The quantum defect of the 1s ns series around a charge 4 with an inner particle of mass 2 and charge −1

In atomic units and in the continuum, with a fixed centre, H = p₁²/4 + p₂²/2 − 4/r₁ − 4/r₂ + 1/r₁₂. Write its levels with L = 0 and even parity as −16 + εₙ, for n = 1, 2, …, and bound εₙ.

Final and intermediate bounds are rounded outwards (lower ones down, upper ones up), with their coefficients rounded in the safe direction. Gaps come from the printed bounds.

1. Projection. Let P put particle 1 in e^(−8r), at −16. States orthogonal to P lie above −4 − 8 = −12 even without repulsion. As ⟨r₁²⟩ = 3/64 ≤ 0.217², Pr₁₂P ≤ √(r² + 0.217²)P, with r = r₂. By Cauchy–Schwarz 1/r₁₂ ≥ P(Pr₁₂P)⁻¹P, so the εₙ lie above the s levels of V = −4/r + 1/√(r² + 0.217²).

2. Tangents. With y = r/0.217, the repulsion is 0.217f(y)/r², where f = y²/√(1 + y²). Its slope y(y² + 2)/(1 + y²)^(3/2) rises until y = √2 and then stays above 1, so f lies above its tangents of slope at most 1, whose coefficients are rounded down here. Each gives a Coulomb potential with a 1/r² term, which is solved by lowering ℓ and n by some δ. The rows include the best of six tangents tried.
At y = 7/24, the line 0.538y − 0.0753 gives V ≥ −3.462/r − 0.0164/r², δ = 0.5 − √(0.5² − 0.0328) ≤ 0.0340 and ε₁ ≥ −3.462²/(2·0.966²) ≥ −6.43.
At y = 5/12, the line 0.712y − 0.137 gives V ≥ −3.288/r − 0.0298/r², δ = 0.5 − √(0.5² − 0.0596) ≤ 0.0637 and ε₁ ≥ −3.288²/(2·0.9363²) ≥ −6.17.
At y = 8/15, the line 0.836y − 0.196 gives V ≥ −3.164/r − 0.0426/r², δ = 0.5 − √(0.5² − 0.0852) ≤ 0.0941 and ε₁ ≥ −3.164²/(2·0.9059²) ≥ −6.10.
At y = 3/4, the line 0.984y − 0.288 gives V ≥ −3.016/r − 0.0625/r², δ = 0.5 − √(0.5² − 0.125) ≤ 0.147 and ε₁ ≥ −3.016²/(2·0.853²) ≥ −6.26.
At y² = (√5 − 1)/2, the line y − 0.301 gives V ≥ −3/r − 0.0654/r², δ = 0.5 − √(0.5² − 0.1308) ≤ 0.155 and ε₁ ≥ −3²/(2·0.845²) ≥ −6.31.

3. Trial states. The cloud of e^(−8r) has the potential 1/r − (8 + 1/r)e^(−16r) < 1/r. So outer orbitals of charge 3 give εₙ ≤ −9/(2n²), by min–max. For e^(−3r) the exponential term takes off a further (3/11)³·(8 + 11) ≥ 0.38, so ε₁ ≤ −9/2 − 0.38 = −4.88.

Result: −6.10 ≤ ε₁ ≤ −4.88. Relative to the fully screened binding energy, 9/2, the gaps are 34.4% (slope 0.538), 28.7% (slope 0.712), 27.1% (slope 0.836), 30.7% (slope 0.984) and 31.8% (slope 1). Higher up, with the best of these lines each time:
−1.33 ≤ −3²/(2·1.845²) ≤ ε₂ ≤ −9/8 ≤ −1.12
−0.556 ≤ −3²/(2·2.845²) ≤ ε₃ ≤ −1/2 = −0.5
−0.192 ≤ −3²/(2·4.845²) ≤ ε₅ ≤ −9/50 = −0.18
−0.01143 ≤ −3²/(2·19.845²) ≤ ε₂₀ ≤ −9/800 = −0.01125
Every member's quantum defect lies between 0 and 0.155.

Second case. With a fixed centre, H = p₁²/4 + p₂²/2 − 12/r₁ − 4/r₂ + 3/r₁₂. Write its levels with L = 0 and even parity as −144 + εₙ, for n = 1, 2, …, and bound εₙ.

1. Projection. Let P put particle 1 in e^(−24r), at −144. States orthogonal to P lie above −36 − 8 = −44 even without repulsion. As ⟨r₁²⟩ = 1/192 ≤ 0.0722², Pr₁₂P ≤ √(r² + 0.0722²)P, with r = r₂. By Cauchy–Schwarz 1/r₁₂ ≥ P(Pr₁₂P)⁻¹P, so the εₙ lie above the s levels of V = −4/r + 3/√(r² + 0.0722²).

2. Tangents. With y = r/0.0722, the repulsion is 0.2166f(y)/r², where f = y²/√(1 + y²).
At y = 8/15, the line 0.836y − 0.196 gives V ≥ −1.492/r − 0.0425/r², δ = 0.5 − √(0.5² − 0.085) ≤ 0.0938 and ε₁ ≥ −1.492²/(2·0.9062²) ≥ −1.356.
At y = 3/4, the line 0.984y − 0.288 gives V ≥ −1.048/r − 0.0624/r², δ = 0.5 − √(0.5² − 0.1248) ≤ 0.147 and ε₁ ≥ −1.048²/(2·0.853²) ≥ −0.755.
At y² = (√5 − 1)/2, the line y − 0.301 gives V ≥ −1/r − 0.0652/r², δ = 0.5 − √(0.5² − 0.1304) ≤ 0.155 and ε₁ ≥ −1²/(2·0.845²) ≥ −0.701.

3. Trial states. The cloud of e^(−24r) has the potential 1/r − (24 + 1/r)e^(−48r) < 1/r. So outer orbitals of charge 1 give εₙ ≤ −1/(2n²), by min–max. For e^(−r) the exponential term takes off a further 3·(1/25)³·(24 + 25) ≥ 0.0094, so ε₁ ≤ −1/2 − 0.0094 ≤ −0.509.

Result: −0.701 ≤ ε₁ ≤ −0.509. Relative to the fully screened binding energy, 1/2, the gaps are 169% (slope 0.836), 49.2% (slope 0.984) and 38.4% (slope 1). Higher up, with the best of these lines each time:
−0.147 ≤ −1²/(2·1.845²) ≤ ε₂ ≤ −1/8 = −0.125
−0.0618 ≤ −1²/(2·2.845²) ≤ ε₃ ≤ −1/18 ≤ −0.0555
−0.0214 ≤ −1²/(2·4.845²) ≤ ε₅ ≤ −1/50 = −0.02
−0.001270 ≤ −1²/(2·19.845²) ≤ ε₂₀ ≤ −1/800 = −0.00125
Every member's quantum defect lies between 0 and 0.155.